Temple's inequality by Wick ordering in three dimensions

(a) A particle in three dimensions has H = −∇² + V with V = x⁴/4 − x²y² + x²z²/2 + y⁴ + z⁴/5 + x² (ħ²/2m = 1). E₀ is its lowest energy. Enclose E₀ from the mean and variance of H in a Gaussian.
(b) As in (a), with V = x⁴/4 − x²y² + x²z²/2 + y⁴ + z⁴/5 + x² + y².
(c) As in (a), with V = x⁴/4 − x²y² + x²z²/2 + y⁴ + z⁴/5 + x² + 4y².

Bounds are rounded outwards (lower ones down, upper ones up), and energy variances are rounded up. Gaps and percentages come from the rounded numbers as printed.

(a) The ground state is unchanged by every reversal of coordinates that keeps V; let E₁ be the next such level. With V₀ = 16x²/25 + 16y²/25 + 16z²/25,
  V − V₀ = (1/4)(x² − 2y² + 16/25)² + (1/5)(z² − 8/5)² + x²z²/2 + x²/25 − 384/625
V₀'s first such excited state is the one that grows as x² times its Gaussian, at 4/5 + 4/5 + 4/5 + 8/5 + 8/5 = 28/5, so E₁ ≥ 28/5 − 384/625 > 49/10 = ρ. If E₁ ≥ ρ, then (H − E₀)(H − ρ) ≥ 0, so a state of mean energy η < ρ and variance σ² gives Temple's bounds η − σ²/(ρ − η) ≤ E₀ ≤ η.

If a Gaussian φ² gives x the variance α, the Wick powers :x²: = x² − α, :x³: = x³ − 3αx and :x⁴: = x⁴ − 6αx² + 3α² are orthogonal, with ⟨(:xⁿ:)²⟩ = n!αⁿ. Mixed powers are their products. In them, the constant term of Hφ/φ is η and the rest gives σ².

Take φ = e^(−x²/2 − y² − z²/2), with variances (1/2, 1/4, 1/2). Then
  Hφ/φ = x⁴/4 − x²y² + x²z²/2 + y⁴ + z⁴/5 − 4y² − z² + 4
    = (1/4):x⁴: − :x²y²: + (1/2):x²z²: + :y⁴: + (1/5):z⁴: + (3/4):x²: − 3:y²: − (3/20):z²: + 121/40
  σ² = (1/4)²(3/2) + (1/16) + (1/2)²(1/4) + (3/32) + (1/5)²(3/2) + (3/4)²(1/2) + 3²(1/8) + (3/20)²(1/2) ≤ 1.79
with 63% of that from :y²:. So η = 121/40 and E₀ ≥ 121/40 − 1.79/(49/10 − 121/40) = 6211/3000 > 2.07.

Take φ = e^(−3x²/4 − 3y²/4 − z²/2), with variances (1/3, 1/3, 1/2). Then
  Hφ/φ = x⁴/4 − x²y² + x²z²/2 + y⁴ + z⁴/5 − 5x²/4 − 9y²/4 − z² + 4
    = (1/4):x⁴: − :x²y²: + (1/2):x²z²: + :y⁴: + (1/5):z⁴: − (5/6):x²: − (7/12):y²: − (7/30):z²: + 517/180
  σ² = (1/4)²(8/27) + (4/81) + (1/2)²(1/9) + (8/27) + (1/5)²(3/2) + (5/6)²(2/9) + (7/12)²(2/9) + (7/30)²(1/2) ≤ 0.71
with 42% of that from :y⁴:. So η = 517/180 and E₀ ≥ 517/180 − 0.71/(49/10 − 517/180) > 2.52.

So 2.52 ≤ E₀ ≤ 2.88, a gap of 13% of the zero-point energy. Numerically (uncertified) E₀ ≈ 2.775. On the same scale the lower bounds 2.07 and 2.52 miss it by 25% and 9.2%, and the upper bounds 3.03 and 2.88 by 9.2% and 3.8%.

(b) With V₀ = x² + y² + z²,
  V − V₀ = (1/4)(x² − 2y²)² + (1/5)(z² − 5/2)² + x²z²/2 − 5/4
V₀'s first such excited state is the one that grows as x² times its Gaussian, at 1 + 1 + 1 + 2 + 2 = 7, so E₁ ≥ 7 − 5/4 = 23/4 = ρ.

Take φ = e^(−x²/2 − y² − z²/2), with variances (1/2, 1/4, 1/2). Then
  Hφ/φ = x⁴/4 − x²y² + x²z²/2 + y⁴ + z⁴/5 − 3y² − z² + 4
    = (1/4):x⁴: − :x²y²: + (1/2):x²z²: + :y⁴: + (1/5):z⁴: + (3/4):x²: − 2:y²: − (3/20):z²: + 131/40
  σ² = (1/4)²(3/2) + (1/16) + (1/2)²(1/4) + (3/32) + (1/5)²(3/2) + (3/4)²(1/2) + 2²(1/8) + (3/20)²(1/2) ≤ 1.17
with 43% of that from :y²:. So η = 131/40 and E₀ ≥ 131/40 − 1.17/(23/4 − 131/40) = 1233/440 > 2.802.

Take φ = e^(−2x²/3 − 5y²/6 − z²/2), with variances (3/8, 3/10, 1/2). Then
  Hφ/φ = x⁴/4 − x²y² + x²z²/2 + y⁴ + z⁴/5 − 7x²/9 − 16y²/9 − z² + 4
    = (1/4):x⁴: − :x²y²: + (1/2):x²z²: + :y⁴: + (1/5):z⁴: − (191/720):x²: − (127/360):y²: − (17/80):z²: + 20363/6400
  σ² = (1/4)²(243/512) + (81/1600) + (1/2)²(9/64) + (243/1250) + (1/5)²(3/2) + (191/720)²(9/32) + (127/360)²(9/50) + (17/80)²(1/2) ≤ 0.435
with 45% of that from :y⁴:. So η = 20363/6400 and E₀ ≥ 20363/6400 − 0.435/(23/4 − 20363/6400) > 3.012.

So 3.012 ≤ E₀ ≤ 3.182, a gap of 5.4% of the zero-point energy. Numerically (uncertified) E₀ ≈ 3.1361. On the same scale the lower bounds 2.802 and 3.012 miss it by 11% and 4.0%, and the upper bounds 3.275 and 3.182 by 4.4% and 1.5%.

(c) With V₀ = x² + 4y² + z²,
  V − V₀ = (1/4)(x² − 2y²)² + (1/5)(z² − 5/2)² + x²z²/2 − 5/4
V₀'s first such excited state is the one that grows as x² times its Gaussian, at 1 + 2 + 1 + 2 + 2 = 8, so E₁ ≥ 8 − 5/4 = 27/4 = ρ.

Take φ = e^(−x²/2 − y² − z²/2), with variances (1/2, 1/4, 1/2). Then
  Hφ/φ = x⁴/4 − x²y² + x²z²/2 + y⁴ + z⁴/5 − z² + 4
    = (1/4):x⁴: − :x²y²: + (1/2):x²z²: + :y⁴: + (1/5):z⁴: + (3/4):x²: + :y²: − (3/20):z²: + 161/40
  σ² = (1/4)²(3/2) + (1/16) + (1/2)²(1/4) + (3/32) + (1/5)²(3/2) + (3/4)²(1/2) + (1/8) + (3/20)²(1/2) ≤ 0.79
with 36% of that from :x²:. So η = 161/40 and E₀ ≥ 161/40 − 0.79/(27/4 − 161/40) = 3257/872 > 3.735.

Take φ = e^(−5x²/8 − 9y²/8 − z²/2), with variances (2/5, 2/9, 1/2). Then
  Hφ/φ = x⁴/4 − x²y² + x²z²/2 + y⁴ + z⁴/5 − 9x²/16 − 17y²/16 − z² + 9/2
    = (1/4):x⁴: − :x²y²: + (1/2):x²z²: + :y⁴: + (1/5):z⁴: + (47/720):x²: − (31/240):y²: − (1/5):z²: + 5357/1350
  σ² = (1/4)²(384/625) + (64/2025) + (1/2)²(4/25) + (128/2187) + (1/5)²(3/2) + (47/720)²(8/25) + (31/240)²(8/81) + (1/5)²(1/2) ≤ 0.252
with 24% of that from :z⁴:. So η = 5357/1350 and E₀ ≥ 5357/1350 − 0.252/(27/4 − 5357/1350) > 3.877.

So 3.877 ≤ E₀ ≤ 3.969, a gap of 2.3% of the zero-point energy. Numerically (uncertified) E₀ ≈ 3.9434. On the same scale the lower bounds 3.735 and 3.877 miss it by 5.3% and 1.7%, and the upper bounds 4.025 and 3.969 by 2.1% and 0.65%.